A wire network of eight cells at flux 1/12 per square

1 · · ·
2 3 4 5
6 7 8 ·

Equal digits mark the unit squares of one cell, and thin wires follow the cells' outlines. With f = 1/12 flux quanta per square, bound the lowest eigenvalue λ of (−i d/ds − a)², where a is the vector potential along a wire and junctions are Kirchhoff. In a superconductor, λ sets the Little–Parks shift of Tc.

Bounds are rounded outwards (lower ones down, upper ones up). Percentages come from the printed bounds.

From the picture's lower left corner, the junctions are at A(0, 2), B(1, 2), C(2, 2), D(3, 2), E(0, 1), F(1, 1), G(2, 1), H(3, 1), I(1, 0), J(2, 0). A ring of length P whose flux is δ from an integer costs at least (2πδ/P)². Share out each wire's kinetic energy among rings:

cells enclosed | wires | P | flux | level | share | share×level ≥
1 | AB AB′ | 4 | 1/12 | π²/576 | 1/2 | 0.0085
3 | BC BF CG FG | 4 | 1/12 | π²/576 | 1/2 | 0.0085
5 | DH DH′ | 4 | 1/12 | π²/576 | 1/2 | 0.0085
6 | EF EI FI | 4 | 1/12 | π²/576 | 1/2 | 0.0085
8 | GH GJ HJ | 4 | 1/12 | π²/576 | 1/2 | 0.0085
2, 4, 6, 7, 8 | AB AE BF CD CG DH EI FG HJ IJ | 12 | 5/12 | 25π²/5184 | 1/2 | 0.0237
1, 2, 3, 4, 5, 7 | AB′ AE BC CD DH′ EF FI GH GJ IJ | 14 | 1/2 | π²/196 | 1/2 | 0.0251

No wire's shares may exceed 1 in all, and each wire collects share×level from every ring through it. The phase θ is for later.

wire | cells beside it | ℓ | θ = 2πf∫x dy | share used | cost per probability
AB | 1, 2 | 1 | 0 | 1 | 0.0085 + 0.0237 = 0.0322
AB′ | 1 | 3 | −π/6 | 1 | 0.0085 + 0.0251 = 0.0336
AE | 2 | 1 | 0 | 1 | 0.0237 + 0.0251 = 0.0488
BC | 3 | 1 | 0 | 1 | 0.0085 + 0.0251 = 0.0336
BF | 2, 3 | 1 | −π/6 | 1 | 0.0085 + 0.0237 = 0.0322
CD | 4 | 1 | 0 | 1 | 0.0237 + 0.0251 = 0.0488
CG | 3, 4 | 1 | −π/3 | 1 | 0.0085 + 0.0237 = 0.0322
DH | 4, 5 | 1 | −π/2 | 1 | 0.0085 + 0.0237 = 0.0322
DH′ | 5 | 3 | −2π/3 | 1 | 0.0085 + 0.0251 = 0.0336
EF | 2, 6 | 1 | 0 | 1 | 0.0085 + 0.0251 = 0.0336
EI | 6 | 2 | 0 | 1 | 0.0085 + 0.0237 = 0.0322
FG | 3, 7 | 1 | 0 | 1 | 0.0085 + 0.0237 = 0.0322
FI | 6, 7 | 1 | −π/6 | 1 | 0.0085 + 0.0251 = 0.0336
GH | 4, 8 | 1 | 0 | 1 | 0.0085 + 0.0251 = 0.0336
GJ | 7, 8 | 1 | −π/3 | 1 | 0.0085 + 0.0251 = 0.0336
HJ | 8 | 2 | −π/2 | 1 | 0.0085 + 0.0237 = 0.0322
IJ | 7 | 1 | 0 | 1 | 0.0237 + 0.0251 = 0.0488

The cheapest wire bounds the whole, so λ ≥ 0.0322, set by AB, BF, CG, DH, EI, FG and HJ. From above, London's trial state has constant modulus. If its phase winds (0, 0, 0, 0, 0, 0, 0, 0) times around the cells, its loop currents 2πj obey Kirchhoff's equations, with lengths as resistances and winding − flux as the source:

4j₁ − j₂ = −1/12
−j₁ + 4j₂ − j₃ − j₆ = −1/12
−j₂ + 4j₃ − j₄ − j₇ = −1/12
−j₃ + 4j₄ − j₅ − j₈ = −1/12
−j₄ + 4j₅ = −1/12
−j₂ + 4j₆ − j₇ = −1/12
−j₃ − j₆ + 4j₇ − j₈ = −1/12
−j₄ − j₇ + 4j₈ = −1/12

Thus j ≈ (−0.03561, −0.05912, −0.06616, −0.05912, −0.03561, −0.05138, −0.06306, −0.05138), and Σj×(right side) ≈ 0.03512. Times 4π², over the total length 23, this gives λ ≤ 0.06029. The windings (0, 0, 0, 0, 0, 0, 0, 1) give the next-lowest value, 0.3936.

Solving on each wire gives an exact count. The levels below k² number Σ⌊kℓ/π⌋ plus the negative pivots of the Hermitian matrix with diagonal Σ cot kℓ and off-diagonals −Σexp(iθ)/sin kℓ.

Here every kℓ is below π, so only the pivots count.

k | pivots, A to J | count
0.2436 | 9.16, 9.89, 10.3, 7.50, 7.31, 10.3, 11.5, 4.45, 5.29, 0.0033 | 0
0.2437 | 9.16, 9.89, 10.3, 7.50, 7.30, 10.3, 11.5, 4.45, 5.29, −0.0015 | 1

The count gives 0.059340 ≤ λ ≤ 0.059390. The rings reach 54% of that upper bound, and London's exceeds it by 1.5%.

The three methods at this and other fields:

flux f | rings' bound, best shares | λ | London's bound | windings
1/12 | 0.0333 | 0.059340 to 0.059390 | 0.0603 | (0, 0, 0, 0, 0, 0, 0, 0)
1/6 | 0.111 | 0.215 to 0.216 | 0.242 | (0, 0, 0, 0, 0, 0, 0, 0)
1/4 | 0.178 | 0.329 to 0.330 | 0.424 | (0, 0, 1, 0, 0, 0, 0, 0)
1/3 | 0.148 | 0.409 to 0.410 | 0.548 | (0, 1, 0, 1, 0, 0, 0, 0)
5/12 | 0.225 | 0.443 to 0.444 | 0.530 | (0, 1, 0, 1, 0, 0, 1, 0)
1/2 | 0.308 | 0.487 to 0.488 | 0.570 | (0, 1, 0, 1, 0, 0, 1, 0)